Temple's inequality by Wick ordering in three dimensions

(a) A particle in three dimensions has H = −∇² + V with V = 2x⁴ + x²z²/5 + y⁴ + y²z² + z⁴/10 + x² + y² (ħ²/2m = 1). E₀ is its lowest energy. Enclose E₀ from the mean and variance of H in a Gaussian.
(b) As in (a), with V = 2x⁴ + x²z²/5 + y⁴ + y²z² + z⁴/10 + 4x² + y².

Bounds are rounded outwards (lower ones down, upper ones up), and energy variances are rounded up. Gaps and percentages come from the rounded numbers as printed.

(a) The ground state is unchanged by every reversal of coordinates that keeps V; let E₁ be the next such level. With V₀ = 9x²/4 + 4y² + z²,
  V − V₀ = 2(x² + z²/20 − 5/16)² + (y² + 3z²/10 − 3/2)² + (1/200)(z² − 15/4)² + 2y²z²/5 − 161/64
V₀'s first such excited state is the one that grows as z² times its Gaussian, at 3/2 + 2 + 1 + 2 + 2 = 17/2, so E₁ ≥ 17/2 − 161/64 > 59/10 = ρ. If E₁ ≥ ρ, then (H − E₀)(H − ρ) ≥ 0, so a state of mean energy η < ρ and variance σ² gives Temple's bounds η − σ²/(ρ − η) ≤ E₀ ≤ η.

If a Gaussian φ² gives x the variance α, the Wick powers :x²: = x² − α, :x³: = x³ − 3αx and :x⁴: = x⁴ − 6αx² + 3α² are orthogonal, with ⟨(:xⁿ:)²⟩ = n!αⁿ. Mixed powers are their products. In them, the constant term of Hφ/φ is η and the rest gives σ².

Take φ = e^(−x² − y² − z²/2), with variances (1/4, 1/4, 1/2). Then
  Hφ/φ = 2x⁴ + x²z²/5 + y⁴ + y²z² + z⁴/10 − 3x² − 3y² − z² + 5
    = 2:x⁴: + (1/5):x²z²: + :y⁴: + :y²z²: + (1/10):z⁴: + (1/10):x²: − :y²: − (2/5):z²: + 303/80
  σ² = 2²(3/32) + (1/5)²(1/16) + (3/32) + (1/16) + (1/10)²(3/2) + (1/10)²(1/8) + (1/8) + (2/5)²(1/2) ≤ 0.755
with 50% of that from :x⁴:. So η = 303/80 and E₀ ≥ 303/80 − 0.755/(59/10 − 303/80) = 9275/2704 > 3.43.

So 3.43 ≤ E₀ ≤ 3.79, a gap of 9.7% of the zero-point energy. Numerically (uncertified) E₀ ≈ 3.719. On the same scale the lower bound misses it by 7.8%, and the upper by 1.9%.

(b) With V₀ = 49x²/9 + 4y² + z²,
  V − V₀ = 2(x² + z²/20 − 13/36)² + (y² + 3z²/10 − 3/2)² + (1/200)(z² − 25/9)² + 2y²z²/5 − 413/162
V₀'s first such excited state is the one that grows as z² times its Gaussian, at 7/3 + 2 + 1 + 2 + 2 = 28/3, so E₁ ≥ 28/3 − 413/162 > 67/10 = ρ.

Take φ = e^(−3x²/2 − y² − z²/2), with variances (1/6, 1/4, 1/2). Then
  Hφ/φ = 2x⁴ + x²z²/5 + y⁴ + y²z² + z⁴/10 − 5x² − 3y² − z² + 6
    = 2:x⁴: + (1/5):x²z²: + :y⁴: + :y²z²: + (1/10):z⁴: − (29/10):x²: − :y²: − (5/12):z²: + 359/80
  σ² = 2²(1/54) + (1/5)²(1/36) + (3/32) + (1/16) + (1/10)²(3/2) + (29/10)²(1/18) + (1/8) + (5/12)²(1/2) ≤ 0.926
with 50% of that from :x²:. So η = 359/80 and E₀ ≥ 359/80 − 0.926/(67/10 − 359/80) > 4.068.

Take φ = e^(−5x²/4 − 15y²/16 − 7z²/16), with variances (1/5, 4/15, 4/7). Then
  Hφ/φ = 2x⁴ + x²z²/5 + y⁴ + y²z² + z⁴/10 − 9x²/4 − 161y²/64 − 49z²/64 + 21/4
    = 2:x⁴: + (1/5):x²z²: + :y⁴: + :y²z²: + (1/10):z⁴: + (37/140):x²: − (771/2240):y²: − (3901/33600):z²: + 25979/5880
  σ² = 2²(24/625) + (1/5)²(64/1225) + (2048/16875) + (1024/11025) + (1/10)²(6144/2401) + (37/140)²(2/25) + (771/2240)²(32/225) + (3901/33600)²(32/49) ≤ 0.427
with 36% of that from :x⁴:. So η = 25979/5880 and E₀ ≥ 25979/5880 − 0.427/(67/10 − 25979/5880) > 4.231.

So 4.231 ≤ E₀ ≤ 4.419, a gap of 4.3% of the zero-point energy. Numerically (uncertified) E₀ ≈ 4.3888. On the same scale the lower bounds 4.068 and 4.231 miss it by 7.3% and 3.6%, and the upper bounds 4.488 and 4.419 by 2.3% and 0.69%.